Ising sawtooth chain, with J₁, J₂, J₃, J₄, J₅ and h

Each cell of an infinite sawtooth chain has spins a and b, each ±1. A prime marks a spin of the previous cell, and a double prime one of the cell before that. The energy is the sum over cells of w = J₁aa′ + J₂(ab + ab′) + J₃bb′ + J₄aa″ + J₅aa′b′ − h(a + b). Bound the least energy per cell, E₀, over all sequences, for (J₁, J₂, J₃, J₄, J₅, h) = (2, 1, 2, 2, 1, 1), (−3, 1, 1, 2, 2, 2) and (1, −1, 2, 2, −1, 2).

Write a cell (a, b) as U = ++, X = +−, Y = −+ or D = −−. A sequence is a walk v → v′ on 16 states, the last two cells, and w(x) is the cost of appending x. For any function u, u(v′) − u(v) telescopes, so E₀ ≥ min [w + u(v′) − u(v)] over all steps. Any cycle's mean cost is an upper bound, and the best u reaches the minimum mean cycle.

For (2, 1, 2, 2, 1, 1), no step is cheaper than appending X to YY, so E₀ ≥ −2 − 2 − 2 − 1 = −7. Let fₖ(v) = min [w + fₖ₋₁(v′)], with f₀ = 0, be the least cost of k steps from v.

v | w(U) | w(X) | w(Y) | w(D) | f₁ | f₂ | f₃ | f₄
UU | 7 | 3 | −5 | −5 | −5 | −8 | −15 | −20
UX | −1 | 3 | −5 | 3 | −5 | −8 | −13 | −18
UY | 1 | −3 | 1 | 1 | −3 | −8 | −13 | −16
UD | −3 | 1 | −3 | 5 | −3 | −10 | −15 | −20
XU | 7 | 3 | −5 | −5 | −5 | −8 | −15 | −20
XX | −1 | 3 | −5 | 3 | −5 | −8 | −13 | −18
XY | 1 | −3 | 1 | 1 | −3 | −8 | −13 | −16
XD | −3 | 1 | −3 | 5 | −3 | −10 | −15 | −20
YU | 3 | −1 | −1 | −1 | −1 | −6 | −11 | −16
YX | −5 | −1 | −1 | 7 | −5 | −10 | −13 | −20
YY | −3 | −7 | 5 | 5 | −7 | −12 | −17 | −20
YD | −7 | −3 | 1 | 9 | −7 | −8 | −13 | −18
DU | 3 | −1 | −1 | −1 | −1 | −6 | −11 | −16
DX | −5 | −1 | −1 | 7 | −5 | −10 | −13 | −20
DY | −3 | −7 | 5 | 5 | −7 | −12 | −17 | −20
DD | −7 | −3 | 1 | 9 | −7 | −8 | −13 | −18

Cutting the walk into free pieces of k steps gives E₀ ≥ min fₖ/k = −7, −6, −17/3, −5. Karp's algorithm finds the cycle (UDYX), which gives E₀ ≤ −5, leaving gaps of 14%, 7.1%, 4.8%, 0. Gaps are relative to the full range of the energy per cell, from the minimum to the maximum mean cycle, 14. Take u = min [fₖ + 5k] over k = 0 to 4. Then no excess Δ = w + u(v′) − u(v) + 5 is negative:

v | u | Δ(U) | Δ(X) | Δ(Y) | Δ(D)
UU | 0 | 12 | 8 | 0 | 0
UX | 0 | 4 | 8 | 0 | 8
UY | 0 | 6 | 2 | 4 | 4
UD | 0 | 2 | 6 | 0 | 8
XU | 0 | 12 | 8 | 0 | 0
XX | 0 | 4 | 8 | 0 | 8
XY | 0 | 6 | 2 | 4 | 4
XD | 0 | 2 | 6 | 0 | 8
YU | 0 | 8 | 4 | 4 | 4
YX | 0 | 0 | 4 | 4 | 12
YY | −2 | 4 | 0 | 10 | 10
YD | −2 | 0 | 4 | 6 | 14
DU | 0 | 8 | 4 | 4 | 4
DX | 0 | 0 | 4 | 4 | 12
DY | −2 | 4 | 0 | 10 | 10
DD | −2 | 0 | 4 | 6 | 14

Δ vanishes along YX → XU → UD → DY → YX, which repeats (UDYX), so E₀ = −J₃ − J₄ − J₅ = −5. No other cycle ties. A cheapest fault, …(UDYX) UYX (UDYX)…, pays 2 on UY → YX. Now vary J₂ alone. As E₀ is concave, certificates at the crossings and limits (not shown) prove the whole table.

a ground state | E₀ | range
(U) | 5 + 2J₂ | J₂ ≤ −8
(UUDY) | J₂ − 3 | −8 ≤ J₂ ≤ −2
(UDYX) | −5 | −2 ≤ J₂ ≤ 2
(UYYX) | −3 − J₂ | 2 ≤ J₂ ≤ 8
(X) | 5 − 2J₂ | J₂ ≥ 8

For (−3, 1, 1, 2, 2, 2), no step is cheaper than appending U to YX, so E₀ ≥ −3 − 1 − 2 − 2 − 4 = −12.

v | w(U) | w(X) | w(Y) | w(D) | f₁ | f₂ | f₃ | f₄
UU | 0 | 0 | −2 | 2 | −2 | −8 | −12 | −20
UX | −8 | −4 | 2 | 10 | −8 | −12 | −16 | −20
UY | 2 | 2 | −4 | 0 | −4 | −10 | −18 | −22
UD | 2 | 6 | −8 | 0 | −8 | −10 | −22 | −26
XU | 0 | 0 | −2 | 2 | −2 | −8 | −12 | −20
XX | −8 | −4 | 2 | 10 | −8 | −12 | −16 | −20
XY | 2 | 2 | −4 | 0 | −4 | −10 | −18 | −22
XD | 2 | 6 | −8 | 0 | −8 | −10 | −22 | −26
YU | −4 | −4 | 2 | 6 | −4 | −12 | −16 | −20
YX | −12 | −8 | 6 | 14 | −12 | −16 | −20 | −24
YY | −2 | −2 | 0 | 4 | −2 | −14 | −18 | −22
YD | −2 | 2 | −4 | 4 | −4 | −10 | −18 | −22
DU | −4 | −4 | 2 | 6 | −4 | −12 | −16 | −20
DX | −12 | −8 | 6 | 14 | −12 | −16 | −20 | −24
DY | −2 | −2 | 0 | 4 | −2 | −14 | −18 | −22
DD | −2 | 2 | −4 | 4 | −4 | −10 | −18 | −22

So E₀ ≥ min fₖ/k = −12, −8, −22/3, −13/2. Karp's algorithm finds the cycle (UYYX), which gives E₀ ≤ −5, leaving gaps of 47%, 20%, 16%, 10%. Gaps are relative to the full range, 15. Take u = min [fₖ + 5k] over k = 0 to 4. Then no excess Δ = w + u(v′) − u(v) + 5 is negative:

v | u | Δ(U) | Δ(X) | Δ(Y) | Δ(D)
UU | 0 | 5 | 2 | 0 | 0
UX | −3 | 0 | 1 | 7 | 11
UY | −3 | 8 | 3 | 0 | 5
UD | −7 | 12 | 11 | 0 | 9
XU | 0 | 5 | 2 | 0 | 0
XX | −3 | 0 | 1 | 7 | 11
XY | −3 | 8 | 3 | 0 | 5
XD | −7 | 12 | 11 | 0 | 9
YU | −2 | 3 | 0 | 6 | 6
YX | −7 | 0 | 1 | 15 | 19
YY | −4 | 5 | 0 | 5 | 10
YD | −3 | 4 | 3 | 0 | 9
DU | −2 | 3 | 0 | 6 | 6
DX | −7 | 0 | 1 | 15 | 19
DY | −4 | 5 | 0 | 5 | 10
DD | −3 | 4 | 3 | 0 | 9

Δ vanishes along YX → XU → UY → YY → YX, which repeats (UYYX), so E₀ = (−2J₂ − 2J₄ − J₅ − h)/2 = −5. Other cycles, such as (UDYX), have no excess either. In all, 7 steps on 6 states lie on such cycles. The largest eigenvalue of their adjacency matrix is the root 1.1892 of x⁴ − 2, whose logarithm, 0.173, is the residual entropy per cell. Now vary J₂ alone.

a ground state | E₀ | range
(U) | 2J₂ − 2 | J₂ ≤ −2
(UUDY) | J₂ − 4 | −2 ≤ J₂ ≤ −1
(UDYX) | −5 | −1 ≤ J₂ ≤ 1
(UYYX) | −4 − J₂ | 1 ≤ J₂ ≤ 2
(X) | −2 − 2J₂ | J₂ ≥ 2

For (1, −1, 2, 2, −1, 2), no step is cheaper than appending U to YD, so E₀ ≥ −1 − 2 − 2 − 1 − 4 = −10.

v | w(U) | w(X) | w(Y) | w(D) | f₁ | f₂ | f₃ | f₄
UU | −2 | 0 | 2 | 0 | −2 | −6 | −12 | −16
UX | −2 | 8 | −6 | 0 | −6 | −8 | −16 | −22
UY | −2 | 0 | 2 | 0 | −2 | −10 | −16 | −20
UD | −6 | 4 | −2 | 4 | −6 | −12 | −16 | −18
XU | −2 | 0 | 2 | 0 | −2 | −6 | −12 | −16
XX | −2 | 8 | −6 | 0 | −6 | −8 | −16 | −22
XY | −2 | 0 | 2 | 0 | −2 | −10 | −16 | −20
XD | −6 | 4 | −2 | 4 | −6 | −12 | −16 | −18
YU | −6 | −4 | 6 | 4 | −6 | −10 | −12 | −20
YX | −6 | 4 | −2 | 4 | −6 | −8 | −12 | −18
YY | −6 | −4 | 6 | 4 | −6 | −12 | −16 | −18
YD | −10 | 0 | 2 | 8 | −10 | −16 | −20 | −22
DU | −6 | −4 | 6 | 4 | −6 | −10 | −12 | −20
DX | −6 | 4 | −2 | 4 | −6 | −8 | −12 | −18
DY | −6 | −4 | 6 | 4 | −6 | −12 | −16 | −18
DD | −10 | 0 | 2 | 8 | −10 | −16 | −20 | −22

So E₀ ≥ min fₖ/k = −10, −8, −20/3, −11/2. Karp's algorithm finds the cycle (UXYD), which gives E₀ ≤ −5, leaving gaps of 38%, 23%, 13%, 3.8%. Gaps are relative to the full range, 13. Take u = min [fₖ + 5k] over k = 0 to 4. Then no excess Δ = w + u(v′) − u(v) + 5 is negative:

v | u | Δ(U) | Δ(X) | Δ(Y) | Δ(D)
UU | 0 | 3 | 3 | 6 | 3
UX | −2 | 5 | 13 | 0 | 5
UY | −1 | 3 | 5 | 6 | 0
UD | −2 | 0 | 10 | 3 | 5
XU | 0 | 3 | 3 | 6 | 3
XX | −2 | 5 | 13 | 0 | 5
XY | −1 | 3 | 5 | 6 | 0
XD | −2 | 0 | 10 | 3 | 5
YU | −1 | 0 | 0 | 11 | 8
YX | −1 | 0 | 8 | 3 | 8
YY | −2 | 0 | 2 | 11 | 5
YD | −6 | 0 | 10 | 11 | 13
DU | −1 | 0 | 0 | 11 | 8
DX | −1 | 0 | 8 | 3 | 8
DY | −2 | 0 | 2 | 11 | 5
DD | −6 | 0 | 10 | 11 | 13

Δ vanishes along YD → DU → UX → XY → YD, which repeats (UXYD), so E₀ = J₅ − J₃ − J₄ = −5. No other cycle ties. A cheapest fault, …(UXYD) UUXYD (UXYD)…, pays 3 on UU → UX. Now vary J₂ alone.

a ground state | E₀ | range
(U) | 2J₂ | J₂ ≤ −5/2
(UXYD) | −5 | −5/2 ≤ J₂ ≤ 5/2
(UYYX) | (−5 − 2J₂)/2 | 5/2 ≤ J₂ ≤ 13/2
(Y) | 4 − 2J₂ | J₂ ≥ 13/2